Building the Kantorovich potential of four electrons on 9 sites of a honeycomb lattice

A finite lattice model has four electrons, at most one per site. Along two unit vectors at 60°, the sites are A (4,0), B (2,1), C (0,2), D (1,2), E (3,2), F (2,3), G (2,4), H (1,5), J (1,6):

        A
     B
  C D   E
       F
        G
       H
        J

The Coulomb pair energy 36/r is rounded to w = 36, 21, 18, 14, 12, 10, 10, 9, 8, 8, 7 at squared distances r² = 1, 3, 4, 7, 9, 12, 13, 16, 19, 21, 27. The mean occupations are ρ = A 0.2, B 0.2, C 0.2, D 0.2, E 0.3, F 0.4, G 0.8, H 0.9, J 0.8. A plan is a mixture of configurations (lists of occupied sites) with these means, and V is the least mean repulsion of any plan. No quantum state with these occupations has less.

The pair energies are
   B  C  D  E  F  G  H  J
A 21 10 14 21 14 10  8  7
B    21 36 21 18 12 10  8
C       36 12 14 10 10  8
D          18 21 14 12  9
E             36 21 14 10
F                36 21 14
G                   36 21
H                      36

Given any potential u on the sites, call a configuration's repulsion minus its sum of u its net energy. If c is the lowest of the 126 net energies, averaging gives V ≥ c + Σ u_i ρ_i. Start from the Hartree potential Σ_{j≠i} w_ij ρ_j, rounded: u = A 42, B 54, C 46, D 60, E 66, F 83, G 79, H 78, J 64. The lowest is DEGJ, with c = 93 − 60 − 66 − 79 − 64 = −176, so V ≥ −176 + 278 = 102.

If every lowest configuration has at most k electrons in a set S, but ρ(S) > k, raising u on S by δ gains δ(ρ(S) − k), until a fuller configuration ties. Each step scans many sets for an S with a large gain. It lists the configurations that are lowest, then one that ties with them soonest and its present net energy.
1. S = GHJ has ρ = 2.5 but gets 2 from DEGJ. DGHJ has 3 there, at 128 − 60 − 79 − 78 − 64 = −153, so δ = 23. Now u = (42, 54, 46, 60, 66, 83, 102, 101, 87), c = −222, V ≥ 113.5.
2. S = ACFGH has ρ = 2.5 but gets at most 2 from DEGJ, DGHJ. CFGJ has 3 there, at 103 − 46 − 83 − 102 − 87 = −215, so δ = 7. Now u = (49, 54, 53, 60, 66, 90, 109, 108, 87), c = −236, V ≥ 117.
3. S = EFGH has ρ = 2.4 but gets 2 from CFGJ, CGHJ, DGHJ. CEGH has 3 there, at 103 − 53 − 66 − 109 − 108 = −233, so δ = 3. Now u = (49, 54, 53, 60, 69, 93, 112, 111, 87), c = −242, V ≥ 118.2.
4. S = ABEFHJ has ρ = 2.8 but gets 2 from CEGH, CFGH, CFGJ, CGHJ, DGHJ. AFHJ has 4 there, at 100 − 49 − 93 − 111 − 87 = −240, so δ = 2/2 = 1. Now u = (50, 55, 53, 60, 70, 94, 112, 112, 88), c = −244, V ≥ 119.
5. S = BDEF has ρ = 1.1 but gets at most 1 from AFHJ, AGHJ, BGHJ, CEGH, CFGH, CFGJ, CFHJ, CGHJ, DGHJ, EGHJ. BFHJ has 2 there, at 107 − 55 − 94 − 112 − 88 = −242, so δ = 2. Now u = (50, 57, 53, 62, 72, 96, 112, 112, 88), c = −246, V ≥ 119.2.
6. S = ABDEFG has ρ = 2.1 but gets at most 2 from AFHJ, BFHJ, BGHJ, CEGH, CFGH, CFGJ, CFHJ, DGHJ, EGHJ. AFGH has 3 there, at 125 − 50 − 96 − 112 − 112 = −245, so δ = 1. Now u = (51, 58, 53, 63, 73, 97, 113, 112, 88), c = −248, V ≥ 119.3.

The lowest configurations can now be mixed into ρ, and such a plan attains the bound:
probability | configuration | repulsion | sum of u
0.2 | DGHJ | 14 + 12 + 9 + 36 + 21 + 36 = 128 | 376
0.2 | EGHJ | 21 + 14 + 10 + 36 + 21 + 36 = 138 | 386
0.1 | AFGH | 14 + 10 + 8 + 36 + 21 + 36 = 125 | 373
0.1 | AFHJ | 14 + 8 + 7 + 21 + 14 + 36 = 100 | 348
0.1 | BFHJ | 18 + 10 + 8 + 21 + 14 + 36 = 107 | 355
0.1 | BGHJ | 12 + 10 + 8 + 36 + 21 + 36 = 123 | 371
0.1 | CEGH | 12 + 10 + 10 + 21 + 14 + 36 = 103 | 351
0.1 | CFGJ | 14 + 10 + 8 + 36 + 14 + 21 = 103 | 351
Hence V = 0.2·128 + 0.2·138 + 0.1·125 + 0.1·100 + 0.1·107 + 0.1·123 + 0.1·103 + 0.1·103 = 119.3, which is 19.96 below the mean field, Σ_{i<j} w_ij ρ_i ρ_j = 139.26. Relative to that 19.96, the gap was 87% initially, 29% after step 1, 5.5% after step 3 and 0.50% after step 5.

Since c doesn't depend on ρ, the same u is a tangent bound for every other density:
charge moved | tangent bound | exact | an optimal plan
0.1 from A to E | 119.3 + 0.1·22 = 121.5 | 121.5 | 0.3 EGHJ + 0.2 BFHJ + 0.2 DGHJ + 0.1 AFGH + 0.1 CEGH + 0.1 CFGJ
0.1 from B to H | 119.3 + 0.1·54 = 124.7 | 124.7 | 0.3 EGHJ + 0.2 AFHJ + 0.2 CFGH + 0.2 DGHJ + 0.1 BGHJ
0.2 from E to A | 119.3 − 0.2·22 = 114.9 | 115.1 | 0.2 AFHJ + 0.2 BGHJ + 0.2 DGHJ + 0.1 AFGH + 0.1 AGHJ + 0.1 CEGH + 0.1 CFGJ
0.3 from E to D | 119.3 − 0.3·10 = 116.3 | 116.6 | 0.5 DGHJ + 0.2 BFHJ + 0.1 ACGH + 0.1 AFGH + 0.1 CFGJ